The ground-state spin of spins 1 on an elongated hexagonal pyramid

All 13 sites have spin s = 1. H = Σ J Sᵢ·Sⱼ over 24 bonds:
J = 1 on the path 1–2–…–6, the path 7–8–…–12, 1–6, 1–7, 1–13, 2–8, 2–13, 3–9, 3–13, 4–10, 4–13, 5–11, 5–13, 6–12, 6–13, 7–12
Without diagonalizing, which total spin from 0 to 13 has the least energy E(S)? M is the total Sᶻ.

Bounds are rounded outwards (lower ones down, upper ones up). Differences and the percentage come from the printed bounds.

Lieb–Mattis fails on the loop 1–2–13–1, with its 3 antiferromagnetic bonds. A best collinear state turns 2, 4, 6, 7, 9, 11 down and frustrates 1–13, 3–13, 5–13, for an energy −24 + 2×3 = −18 and |M| = 1.

S(A) sums the spins on the sites A, and a ⊗ b → c gives the sizes of two spins and of their sum. In a coupled state Sᵢ acts as gᵢS(A) (projection theorem), with g = 1 at first. Joining A to B adds the energy K times the product S(A)·S(B), where K = Σ J gᵢgⱼ over the bonds between them:
  Align S(1,3,5) to 3: g = 1/3.
  Align S(2,7,9) to 3: g = 1/3.
  Align S(4,11) to 2: g = 1/2.
  S(1,3,5) with S₁₃, 3 ⊗ 1 → 3: product (12 − 12 − 2)/2 = −1, K = 3×1×(1/3) = 1, energy −1; g scales by (12 − 1)/12 = 11/12 and 1/12.
  S(1,3,5,13) with S₁₂, 3 ⊗ 1 → 4: product (20 − 12 − 2)/2 = 3, K = 0, energy 0; g scales by (12 + 3)/20 = 3/4 and 1/4.
  S(1,3,5,12,13) with S₆, 4 ⊗ 1 → 3: product (12 − 20 − 2)/2 = −5, K = 2×1×(11/48) + 1×(1/4) + 1×(1/16) = 37/48, energy −185/48; g scales by (20 − 5)/12 = 5/4 and −1/4.
  S(1,3,5,6,12,13) with S₁₀, 3 ⊗ 1 → 4: product (20 − 12 − 2)/2 = 3, K = 0, energy 0; g scales by (12 + 3)/20 = 3/4 and 1/4.
  S(2,7,9) with S₈, 3 ⊗ 1 → 2: product (6 − 12 − 2)/2 = −4, K = 3×1×(1/3) = 1, energy −4; g scales by (12 − 4)/6 = 4/3 and −1/3.
  S(1,3,5,6,10,12,13) with S(2,7,8,9), 4 ⊗ 2 → 2: product (6 − 20 − 6)/2 = −10, K = 4×1×(55/256)×(4/9) + 1×(1/4)×(4/9) + 1×(15/64)×(4/9) + 1×(15/256)×(4/9) = 359/576, energy −1795/288; g scales by (20 − 10)/6 = 5/3 and −2/3.
  S(1,2,3,5…10,12,13) with S(4,11), 2 ⊗ 2 → 0: product (0 − 6 − 6)/2 = −6, K = 3×1×(275/768)×(1/2) + 2×1×(5/12)×(1/2) + 1×(25/64)×(1/2) + 1×(25/256)×(1/2) = 115/96, energy −7.1875.
So min E ≤ −1 − 185/48 − 4 − 1795/288 − 7.1875 = −6415/288, with S = 0. A matrix-product state certifies E(0) ≤ −24.044. Any sector with a lower bound above that is out.

Split H − 3M into solvable pieces and their symmetry images, whose minima add up to a lower bound. M′ is a piece's own M:
  0.5 S₇·S₈ − 0.5M′ is least at 1 ⊗ 1 → 0: 0.5×(−2) − 0.5×0 = −1; likewise S₇·S₁₂, S₈·S₉, S₉·S₁₀, S₁₀·S₁₁ and S₁₁·S₁₂
  0.25 S(1,2,13)² − 0.5M′ is least at spin 0: 0.25×0 − 0.5×0 = 0; likewise S(1,6,13)², S(2,3,13)², S(3,4,13)², S(4,5,13)² and S(5,6,13)²
  0.5 S(1,8)·S(2,7) − M′ is least at 2 ⊗ 2 → 1: 0.5×(−5) − 1×1 = −3.5 [6 images]
Bonds in several pieces get their full J: 2×0.5 = 1 on 1–2, 1–7, 1–13, 7–8 (and bonds equivalent by symmetry). The pieces' fields total 2×1 + 2×0.5 = 3 on 1…12; 6×0.5 = 3 on 13. Subtract the squares' s(s+1) terms, 9. The sum is −6×1 − 6×3.5 − 9 = −36, so at M = S, E(S) ≥ −36 + 3S. That reaches −24.044 at S ≈ 3.99, and excludes S ≥ 4.

A moment bound minimizes ⟨H⟩ requiring only ⟨O†O⟩ ≥ 0 for spin polynomials O of a given degree (at degree 3, scalars and vectors on connected sites), and that S² acts as S(S+1) in the moments used. Optimality adds two facts about a sector's lowest state: ⟨[H, Sᵢ·Sⱼ×Sₖ]⟩ = 0, and ⟨[O, [H, O]]⟩ ≥ 0 for O = Σ c Sᵢ·Sⱼ. Certified bounds on E(S) (costs are for S = 0), with a dash where one wasn't run:
S | multiplets | degree 1 (12 moments, <0.1 s) ≥ | degree 2 (322, 0.2 s) ≥ | + optimality (322, 0.3 s) ≥ | + degree 3 (1911, 4 s) ≥ | trial ≤
0 | 11,298 | −37.248 | −24.345 | −24.299 | −24.096 | −24.044
1 | 30,537 | −36.751 | −23.823 | −23.781 | −23.591 | −23.495
2 | 41,262 | −35.751 | −22.770 | – | – | –
3 | 42,042 | −34.251 | −21.190 | – | – | –
4 | 35,178 | −32.251 | −19.083 | – | – | –
The spins not listed are already excluded.

Degree 1 removes none; degree 2 removes S = 1, 2 and 3. E(0) is enclosed to 0.052 (0.22% of 24.044). So the ground state has S = 0, and not the collinear 1. The lowest level of another spin lies between −23.591 + 24.044 = 0.453 and −23.495 + 24.096 = 0.601 higher. In H − hM, no higher spin crosses before h = 0.453.

Uncertified, symmetrized ⟨Sᵢ·Sⱼ⟩ at S = 0 in the last relaxation (trial state in brackets), for one bond of each symmetry class: −1.10 (−1.10) on 1–2, −1.27 (−1.27) on 1–7, −0.39 (−0.39) on 1–13, −1.26 (−1.25) on 7–8.